Lowest level of a polyomino of 17 squares with free and hard walls

· · A B · ·
· · C D · ·
· E F G H ·
I J K L M ·
N · · O P Q

In the union of these 17 unit squares, a particle has the energy ∫|∇ψ|² + ∮αψ², so that ∂ψ/∂n + αψ = 0 on the boundary. Here α = ∞ (hard, ψ = 0) along the top of E; and α = 0 (free, or Neumann) on every other wall. Bound the lowest eigenvalue λ, in the continuum. How does λ respond to a change of one wall?

Bounds are rounded outwards (lower ones down, upper ones up). Gaps come from the printed bounds.

Along a straight run of squares, the energy per unit probability is at least the lowest level of an interval with the same length and end coefficients.

direction | runs | length | α at the ends | level ≥
along x | AB, CD | 2 | 0, 0 | 0
along x | EFGH | 4 | 0, 0 | 0
along x | IJKLM | 5 | 0, 0 | 0
along x | N | 1 | 0, 0 | 0
along x | OPQ | 3 | 0, 0 | 0
along y | ACFK | 4 | 0, 0 | 0
along y | BDGLO | 5 | 0, 0 | 0
along y | EJ | 2 | 0, ∞ | 0.6168
along y | HMP | 3 | 0, 0 | 0
along y | IN | 2 | 0, 0 | 0
along y | Q | 1 | 0, 0 | 0

No square's two runs are cheaper than A's, so slicing gives only λ ≥ 0.

From above, try a piecewise bilinear ψ with these corner values:

 ·  · 10 10 11  ·  ·
 ·  ·  9 10 11  ·  ·
 ·  0  0 10 13 15  ·
 9  7  8 11 15 16  ·
 9  9 10 14 17 18 20
10 10  · 17 18 19 20

Summed over A to Q, ∫|∇ψ|² = (4 + 6 + 384 + 34 + 340 + 424 + 88 + 28 + 16 + 30 + 112 + 112 + 30 + 6 + 52 + 12 + 16)/6 = 847/3 and ∫ψ² = (3424 + 3972 + 2064 + 4372 + 676 + 2092 + 5446 + 7846 + 2608 + 2616 + 4216 + 7366 + 9816 + 3252 + 9826 + 11670 + 13348)/36 = 47305/18. So λ ≤ 5082/47305 ≤ 0.1075.

Hersch's method gives each shared edge its own number p, and adds p∫ψ² over that edge to the energy on one side and −p∫ψ² on the other, which changes nothing in total. Each square then separates into intervals with these Robin coefficients at their ends (α at walls), and λ is at least the lowest square's level. The table gives each interval's two coefficients and its ground state, with rounded constants and coordinates measured within the square, and adds up the exact levels, each rounded down.

square | x ends: ground state | y ends: ground state | level ≥
A | (0, −0.02): cosh(0.142x) | (0.07, 0): cos(0.262(1−y)) | −0.0202 + 0.0683 = 0.0481
B | (0.02, 0): cos(0.141(1−x)) | (0.03, 0): cos(0.172(1−y)) | 0.0198 + 0.0297 = 0.0495
C | (0, −0.11): cosh(0.338x) | (0.27, −0.07): cos(0.412y − 0.58) | −0.1142 + 0.1696 = 0.0554
D | (0.11, 0): cos(0.326(1−x)) | (−0.02, −0.03): cosh(0.224y − 0.089) | 0.1060 − 0.0503 = 0.0557
E | (0, −1): cosh(1.20x) | (−0.44, ∞): sin(1.23(1−y)) | −1.4393 + 1.5038 = 0.0645
F | (1, −0.17): cos(0.716x − 0.95) | (−0.17, −0.27): cosh(0.678y − 0.26) | 0.5129 − 0.4596 = 0.0533
G | (0.17, −0.1): cos(0.228x − 0.64) | (−0.02, 0.02): exp(−0.02y) | 0.0517 − 0.0004 = 0.0513
H | (0.1, 0): cos(0.311(1−x)) | (−0.04, 0): cosh(0.201(1−y)) | 0.0967 − 0.0406 = 0.0561
I | (0, 0.11): cos(0.326x) | (−0.05, 0): cosh(0.225(1−y)) | 0.1060 − 0.0509 = 0.0551
J | (−0.11, −0.21): cosh(0.576x − 0.19) | (0, 0.44): cos(0.618y) | −0.3316 + 0.3824 = 0.0508
K | (0.21, −0.26): cosh(0.326x + 0.76) | (0, 0.17): cos(0.401y) | −0.1064 + 0.1607 = 0.0543
L | (0.26, −0.07): cos(0.402x − 0.57) | (−0.12, 0.02): cosh(0.325(1−y) + 0.062) | 0.1614 − 0.1060 = 0.0554
M | (0.07, 0): cos(0.262(1−x)) | (−0.05, 0.04): cosh(0.110(1−y) + 0.38) | 0.0683 − 0.0121 = 0.0562
N | (0, 0): 1 | (0, 0.05): cos(0.222y) | 0.0491
O | (0, −0.06): cosh(0.247x) | (0, 0.12): cos(0.340y) | −0.0613 + 0.1153 = 0.0540
P | (0.06, −0.05): cos(0.0835x − 0.62) | (0, 0.05): cos(0.222y) | 0.0069 + 0.0491 = 0.0560
Q | (0.05, 0): cos(0.222(1−x)) | (0, 0): 1 | 0.0491

Hence λ ≥ 0.0481, set by A. Subdividing tightens this. Each row below uses the optimal p on its grid for the lower bound, and Rayleigh–Ritz with piecewise biquadratic functions for the upper one. Graded parts grow as 1:3:5:… from both ends.

parts per side | numbers p | functions | lower | upper | gap/upper | time
1 | 22 | 90 | 0.0534 | 0.0889 | 40% | 10 ms
2 equal | 112 | 316 | 0.0615 | 0.0843 | 27% | 20 ms
4 graded | 496 | 1176 | 0.0695 | 0.0799 | 13% | 70 ms
8 graded | 2080 | 4528 | 0.0737 | 0.0781 | 5.6% | 0.5 s
16 graded | 8512 | 17760 | 0.0756 | 0.0775 | 2.5% | 1.3 s

With a single wall changed, the same two methods give these enclosures of λ, for six of the 16 walls.

wall | α | lower | upper
bottom of OPQ | 0 → ∞ | 0.1830 | 0.1878
top of I | 0 → ∞ | 0.0926 | 0.0955
top of AB | 0 → ∞ | 0.1152 | 0.1165
right of Q | 0 → ∞ | 0.1308 | 0.1349
left of AC | 0 → ∞ | 0.1205 | 0.1208
right of HM | 0 → ∞ | 0.2085 | 0.2132